Exactly solvable pieces for the SU(5) Heisenberg model on the triangle-decorated square lattice, J = (1, 1)

SU(5) spins, each with five colours, sit on the infinite square lattice with an extra site joined to both ends of every bond. Its 2D cell has three sites (A, B1, B2), and A(1,0) is A shifted by (1,0) cells. Each cell's six bonds form two symmetry classes:
class 1, J₁ = 1: A–A(1,0), A–A(0,1) (original bonds, making a connected net)
class 2, J₂ = 1: A–B1, A–B1(0,1), A–B2, A–B2(1,0) (making a connected net)
H = Σ J Pᵢⱼ counts each bond once, and Pᵢⱼ swaps two sites' colours. Bound the ground-state energy per site, e.

Decimal bounds are rounded outwards (lower ones down, upper ones up). Gaps and percentages come from the printed numbers.

Let pₖ be the mean of ⟨P⟩ over class k. The classes have 2/3 and 4/3 bonds per site, so e = (2/3)p₁ + (4/3)p₂. An operator inequality on a small piece, averaged over its symmetry copies, constrains p₁ and p₂ in any state. Minimizing e under such constraints gives a lower bound. A piece's sites are numbered as listed. The sum C of all swaps within a set equals Σ (column − row) over the boxes of its Young diagram, which has at most five rows, and subsets' diagrams combine by the Littlewood–Richardson rule. Diagrams are given by row lengths, in the order of the C terms.

Single bonds allow −1 ≤ p₁, p₂ ≤ 1, so e ≥ −2, with the optimum p = (−1, −1).

Stars.
(a) On the eight-arm star {A, B1, B2, A(1,0), A(−1,0), A(0,1), A(0,−1), B1(0,1), B2(1,0)}, P₁₂+P₁₃+P₁₄+P₁₅+P₁₆+P₁₇+P₁₈+P₁₉ = C(1…9) − C(2…9) has minimum −4, at [2⁴,1] [2⁴] (C = −12, −8), [3,2,2,1,1] [3,2,2,1] (C = −8, −4), [3,3,1³] [3,3,1,1] (C = −6, −2) and others, and next −3. Its bonds 1–4, 1–5, 1–6, 1–7 (class 1) and 1–2, 1–3, 1–8, 1–9 (class 2) give 4p₁ + 4p₂ ≥ −4, which the last optimum's −8 violates.
By p₂ ≥ −1 and (a), e = (2/3)p₂ + (1/6)(4p₁ + 4p₂) ≥ −2/3 − 2/3 = −4/3, now at p = (0, −1).

Simplices gain nothing, as p = (0, −1) still satisfies the one inequality kept for these pieces: p₁ + 2p₂ ≥ −3, from equal weights on the triangle {A, B1, A(0,−1)}.

Complete multipartite pieces gain nothing, as p = (0, −1) still satisfies the one inequality kept for these pieces: 4p₁ ≥ −4, from equal weights on the square {A, A(1,1), A(1,0), A(0,1)} (opposite corners first).

Pieces with weighted inner bonds.
(b) On the triangle {B1, A, A(0,−1)}, 2(P₁₂+P₁₃) − P₂₃ = 2C(1…3) − 3C(2,3) has minimum −3, at [1³] [1,1] (C = −3, −1) and [2,1] [2] (C = 0, 1), and next 3, for example at [2,1] [1,1] (C = 0, −1). Its bonds 2–3 (class 1) and 1–2, 1–3 (class 2), counted with their weights, give −p₁ + 4p₂ ≥ −3, which the last optimum's −4 violates.
By (a) and (b), e = (1/5)(4p₁ + 4p₂) + (2/15)(−p₁ + 4p₂) ≥ −4/5 − 2/5 = −6/5, now at p = (−1/5, −4/5).

Trial states give upper bounds.
A group of n sites, antisymmetrized in n colours, has P = −1 inside. Between groups of n and m sites with s colours in common, ⟨P⟩ = s/(nm).
Colour {A, B1, A(0,−1), B2(1,0)} with 1,2,3,4, {B2, A(−1,0), B1(−1,0), B1(−1,1)} with 1,2,3,5 and {A(0,1), B1(0,1), B2(0,1), B2(1,1)} with 1,2,4,5, and repeat by (2,0) and (1,−2). Then p₁ = (−1 + 7 × 3/16)/8 = 5/128 and p₂ = (9 × (−1) + 7 × 3/16)/16 = −123/256, so e ≤ −59/96 < −0.6145.
Colour {A, B1, B2, B1(0,1)} with 1,2,3,4 and {A(0,1), B2(0,1), A(−1,1), B1(0,2), B2(−1,1)} with 1,2,3,4,5, and repeat by (1,1) and (1,−2). Then p₁ = (−1 + 5 × 1/5)/6 = 0 and p₂ = (7 × (−1) + 5 × 1/5)/12 = −1/2, so e ≤ −2/3 < −0.6666.
Random colours have e = 2/5, and the second state gains 16/15 on that.

Each row keeps the pieces above it, except in the last column. Gaps run from the exact fractions above to the −2/3 of the second state, relative to that gain.
pieces added | inequalities kept for these pieces (the strongest for each left side) | e ≥ | gap | e ≥ from these and single bonds
single bonds | 4 | −2.0000 | 125% | −2.0000
stars | 7 | −1.3334 | 63% | −1.3334
simplices | 1 | −1.3334 | 63% | −2.0000
complete multipartite pieces | 1 | −1.3334 | 63% | −2.0000
pieces with weighted inner bonds | 14 | −1.2000 | 50% | −2.0000
Of the inequalities kept in all rows together, 19 aren't printed above, as no bound in the table needs them.

So −1.2000 ≤ e ≤ −0.6666. The second state leaves slack 2 in (a) and 1 in (b). Multiplied by 1/5 and 2/15, that is 75% and 25% of the gap of 8/15. With e ≤ −2/3, single bonds and the lettered inequalities force p₁ ≤ 0.334; −0.800 ≤ p₂ ≤ 0.000.

With unweighted pieces alone, the bound depends on the number of colours as follows:
colours | inequalities that decide | e ≥
2 | p₁ + 2p₂ ≥ 0 (triangle) | 0
3 | 4p₂ ≥ −2 (four-arm star); 4p₁ + 4p₂ ≥ −2 (eight-arm star) | −2/3
4 | 4p₂ ≥ −3 (four-arm star); 4p₁ + 4p₂ ≥ −3 (eight-arm star) | −1
5 | p₂ ≥ −1 (bond); 4p₁ + 4p₂ ≥ −4 (eight-arm star) | −4/3
6 | p₂ ≥ −1 (bond); 4p₁ + 4p₂ ≥ −5 (eight-arm star) | −3/2
8 | p₂ ≥ −1 (bond); 4p₁ + 4p₂ ≥ −7 (eight-arm star) | −11/6